Two-dimensional Mg¹⁰⁺, odd under reflection: a moment bootstrap for the energy, and which identities to add

Electrons 1 and 2 move in the xy plane around a fixed nucleus of charge 12. Their distances from it are a and b, and from each other u, and ∇ acts on the coordinates of both. E is the lowest level with orbital angular momentum 0 whose spatial wave function is odd under y → −y. In units of 1/12 bohr and 144 hartree
  H = −∇²/2 + V, with V = −1/a − 1/b + 1/(12u).
A large variational calculation gives E ≈ −0.421067 (computed), and the continuum for this symmetry starts at −2/9 (the symmetry rules out s orbitals). The task is to prove a lower bound without a basis set.

Use Hylleraas's coordinates s = a + b, t = a − b and u. Let p = ab, and let c = (a² + b² − u²)/(2ab) be the cosine of the angle at the nucleus. So V = 1/(12u) − s/p, and the configurations are |t| ≤ u ≤ s. The Cartesian coordinates x₁, y₁, x₂, y₂ are measured from the nucleus. The lowest state is unique and has no nodes beyond those that its symmetry forces, so it is χ times a function of s, t and u that is even in t, where χ = x₁y₂ − y₁x₂. As ∇²χ = 0, ∇²(χf) = χΔf, where Δf = ∇²f + 2∇χ·∇f/χ. Then
  |∇s|² = 2, |∇t|² = 2, |∇u|² = 2, ∇s·∇t = 0, ∇s·∇u = s(1 − c)/u, ∇t·∇u = t(1 + c)/u, Δs = 3s/p, Δt = −3t/p, Δu = 6/u.

Let ψ be the lowest state, ⟨X⟩ the mean of X with weight |ψ|², and g = ∇ ln(ψ/χ). For any function f, ⟨f(H − E)⟩ = 0, which after integrating by parts reads
  ⟨f|g|²/2 + f(V − E) − Δf/4⟩ = 0.
For any vector field Y, integrating by parts gives
  ⟨Y·g + div Y/2⟩ = 0,
where div includes the weight |χ|², so that div(h∇v) = ∇h·∇v + hΔv. Here Y and ∇f must stay bounded near the charges, have no jumps, and grow at most like a power, so that no boundary term is left. The bootstrap keeps a few of these identities, forgets that they come from a wave function, and allows any probability distribution of the configuration and of g that satisfies them. The bound is the lowest energy of any allowed distribution. An identity that this distribution already satisfies can't improve it alone. One that it violates may not either, if other distributions tie with it. To prove a bound, add the identities with multipliers, so that f and Y become sums, and κ multiplies the virial theorem, ⟨|g|²/2 − V′/2⟩ = 0, where V′ is the derivative of V with respect to a dilation, which multiplies each term by its degree in length. Completing the square in g gives
  ⟨f(V − E) − κV′/2 − Δf/4 + div Y/2 − |Y|²/(2(f + κ))⟩ ≤ 0, provided that f ≥ 0 and f + κ ≥ 0.
So if the function in these brackets is nowhere negative with E₀ in place of E, then (E − E₀)⟨f⟩ ≥ 0, and E ≥ E₀. “Proved” means that this was verified rigorously for all configurations by Bernstein subdivision. Proved bounds are rounded down, and the gaps and their percentages come from the bounds and E as printed. Limits are for ε → 0⁺, and a vanishing probability can still add to a mean that is large there. The distributions are rounded, so they meet even the kept identities only to within about 3% of their terms.

Each round scans a list of 25 simple identities for single additions, taking each f with its matching Y. It also looks for groups, by adding all the identities up to some degree and, if they gain, dropping the least useful in turn. It sets aside additions that gain too little, are numerically doubtful, or would bring more than 8 new identities or 20 in all. Of the rest it keeps the one with the largest estimate of ln(old gap/new gap)/(n + 1), even if another has a better bound. Here n is the number of identities added, and the gap is to the computed E. Any other additions shown are picked afterwards, and only if their bounds are worse and don't nearly tie. The tests on the distributions also come afterwards, and play no part in the choice.

Start with (1) and (2):
  (1) f = 1: ⟨|g|²⟩/2 + ⟨1/u⟩/12 − ⟨s/p⟩ − E = 0.
  (2) Y = ∇s: ⟨∇s·g⟩ + 3⟨s/p⟩/2 = 0.
With f = 1 and Y = 0.667∇s, E ≥ −0.445 is proved, which leaves a gap of 0.024 to the computed E.
The allowed distribution with the lowest energy is about this one (computed), which no wave function has:
  probability 1 at s = 1/ε, t = 0, u = 1/ε (both far away, in line on opposite sides of the nucleus), with g = −0.667∇s
  probability 0.44ε at s = 5 + ε, t = 5, u = 5 (electron 2 at the nucleus, in line on the same side of the nucleus), with g = −0.667∇s

Round 1. Some of the candidate identities, tested on this distribution with E = −0.445:
  (3) f = u: ⟨u|g|²⟩/2 − 3⟨1/u⟩/2 + 1/12 − ⟨su/p⟩ − E⟨u⟩ = 0.
    Here the left side tends to +∞.
  (4) Y = u∇s: ⟨u∇s·g⟩ + ⟨s(1 − c)/u⟩/2 + 3⟨su/p⟩/2 = 0.
    Here the left side tends to −∞.
  (5) Y = t∇t: ⟨t∇t·g⟩ + 1 − 3⟨t²/p⟩/2 = 0.
    Here the left side is 0 + 1.00 − 6.60 ≈ −5.60.
  (6) f = s: ⟨s|g|²⟩/2 + ⟨s/u⟩/12 − 3⟨s/p⟩/4 − ⟨s²/p⟩ − E⟨s⟩ = 0.
    Here the left side tends to +∞.
  (7) Y = s∇s: ⟨s∇s·g⟩ + 1 + 3⟨s²/p⟩/2 = 0.
    Here the left side tends to −∞.
  (8) The virial theorem, from ⟨[H, G]⟩ = 0 for the generator G of dilations: ⟨|g|²⟩/2 + ⟨1/u⟩/24 − ⟨s/p⟩/2 = 0.
    Here the left side is 0.445 + 0 − 0.440 ≈ 0.005.
  (9) Y = ∇u: ⟨∇u·g⟩ + 3⟨1/u⟩ = 0.
    Here the left side is −1.33 + 0 ≈ −1.33.
Adding identities to those kept so far would give (computed):
  (3), (4) and (5): E ≥ −0.4250
  (6) and (7): no gain (meaning under about 1% of what is left to gain)
  (8): no gain
  (3) and (4): no gain
  (9): no gain
Keep (3), (4) and (5). With f = 1 + 0.02u and Y = (0.667 + 0.0108u)∇s − 0.003t∇t, E ≥ −0.4251 is proved, which leaves a gap of 0.0040.
The allowed distribution with the lowest energy is about this one (computed), which no wave function has:
  probability 0.52 at s = 4.3, t = 0, u = 4.3 (in line on opposite sides of the nucleus), with g = −0.657∇s
  probability 0.48 at s = 8.41, t = 4.35, u = 4.35 (in line on the same side of the nucleus), with g = −0.657∇s + 0.012∇t
  probability 0.04ε² at s = ε + ε², t = ε, u = ε (both at the nucleus, in line on the same side of the nucleus), with g = −0.667∇s

Round 2. Some of the candidate identities, tested on this distribution with E = −0.4251:
  (6) as above.
    Here the left side is 2.71 + 0.12 − 0.66 − 4.70 + 2.67 ≈ 0.14.
  (7) as above.
    Here the left side is −8.24 + 1.00 + 7.05 ≈ −0.19.
  (9) as above.
    Here the left side is −0.672 + 0.694 ≈ 0.022.
  (8) as above.
    Here the left side is 0.432 + 0.010 − 0.438 ≈ 0.004.
  (10) f = su: ⟨su|g|²⟩/2 + ⟨s(c − 4)/u⟩/2 + ⟨s⟩/12 − 3⟨su/p⟩/4 − ⟨s²u/p⟩ − E⟨su⟩ = 0.
    Here the left side is 11.7 − 2.7 + 0.5 − 2.6 − 20.3 + 11.6 ≈ −1.8.
  (11) Y = su∇s: ⟨su∇s·g⟩ + ⟨s²(1 − c)/u⟩/2 + ⟨u⟩ + 3⟨s²u/p⟩/2 = 0.
    Here the left side is −35.7 + 2.2 + 4.3 + 30.5 ≈ 1.3.
  (12) Y = u∇u: ⟨u∇u·g⟩ + 4 = 0.
    Here the left side is −2.89 + 4.00 ≈ 1.11.
Adding identities to those kept so far would give (computed):
  (6) and (7): E ≥ −0.4248
  (9): E ≥ −0.4249
  (8): no gain
  (10) and (11): no gain
  (12): E ≥ −0.4241
Keep (12). With f = 1 + 0.036u and Y = (0.667 + 0.021u)∇s − 0.0035t∇t + 0.0016u∇u, E ≥ −0.4242 is proved, which leaves a gap of 0.0031.
The allowed distribution with the lowest energy is about this one (computed), which no wave function has:
  probability 0.56 at s = 5.44, t = 0, u = 5.44 (in line on opposite sides of the nucleus), with g = −0.653∇s − 0.0073∇u
  probability 0.44 at s = 5.9, t = 3.1, u = 3.1 (in line on the same side of the nucleus), with g = −0.659∇s + 0.0098∇t − 0.0045∇u
  probability 0.029ε² at s = ε + ε², t = ε, u = ε (both at the nucleus, in line on the same side of the nucleus), with g = −0.667∇s

Round 3. Some of the candidate identities, tested on this distribution with E = −0.4242:
  (13) f = u²: ⟨u²|g|²⟩/2 − 4 + ⟨u⟩/12 − ⟨su²/p⟩ − E⟨u²⟩ = 0.
    Here the left side is 9.1 − 4.0 + 0.4 − 16.1 + 8.8 ≈ −1.8.
  (14) Y = u²∇s: ⟨u²∇s·g⟩ + ⟨s(1 − c)⟩ + 3⟨su²/p⟩/2 = 0.
    Here the left side is −27.5 + 6.1 + 24.2 ≈ 2.8.
  (15) Y = u²∇u: ⟨u²∇u·g⟩ + 5⟨u⟩ = 0.
    Here the left side is −21.8 + 22.1 ≈ 0.3.
  (16) Y = tu∇t: ⟨tu∇t·g⟩ + ⟨t²(1 + c)/u⟩/2 + ⟨u⟩ − 3⟨t²u/p⟩/2 = 0.
    Here the left side is 0.04 + 1.36 + 4.41 − 3.12 ≈ 2.69.
  (17) Y = t²∇u: ⟨t²∇u·g⟩ + ⟨t²(4 + c)/u⟩ = 0.
    Here the left side is 0.04 + 6.82 ≈ 6.86.
  (8) as above.
    Here the left side is 0.435 + 0.010 − 0.441 ≈ 0.004.
  (9) as above.
    Here the left side is −0.735 + 0.735 ≈ 0.000.
  (18) f = t²: ⟨t²|g|²⟩/2 − 1 + ⟨t²/u⟩/12 + 3⟨t²/p⟩/2 − ⟨st²/p⟩ − E⟨t²⟩ = 0.
    Here the left side is 1.84 − 1.00 + 0.11 + 1.01 − 3.96 + 1.79 ≈ −0.21.
  (19) Y = t²∇s: ⟨t²∇s·g⟩ + 3⟨st²/p⟩/2 = 0.
    Here the left side is −5.57 + 5.94 ≈ 0.37.
Adding identities to those kept so far would give (computed):
  (8), (13), (14), (15), (16) and (17): E ≥ −0.4229
  (8): E ≥ −0.4240
  (9): no gain
  (18) and (19): no gain
Keep (8), (13), (14), (15), (16) and (17). Leaving one of them out would give, for example (computed):
  (13), (14), (15), (16) and (17) alone: E ≥ −0.4231
  (8), (13), (14), (15) and (16) alone: E ≥ −0.4240
With f = 1 + 0.0462u + 0.0013u², Y = (0.6834 + 0.0281u + 0.0008u²)∇s + (−0.0035t − 0.00007tu)∇t + (0.0043u + 0.0003t² − 0.00026u²)∇u and κ = 0.05, E ≥ −0.42296 is proved, which leaves a gap of 0.0019.
One more round was tried, but did not end in a better proved bound.

With 12 identities, the gap is 7.9% of the first one, and 0.95% of the binding energy.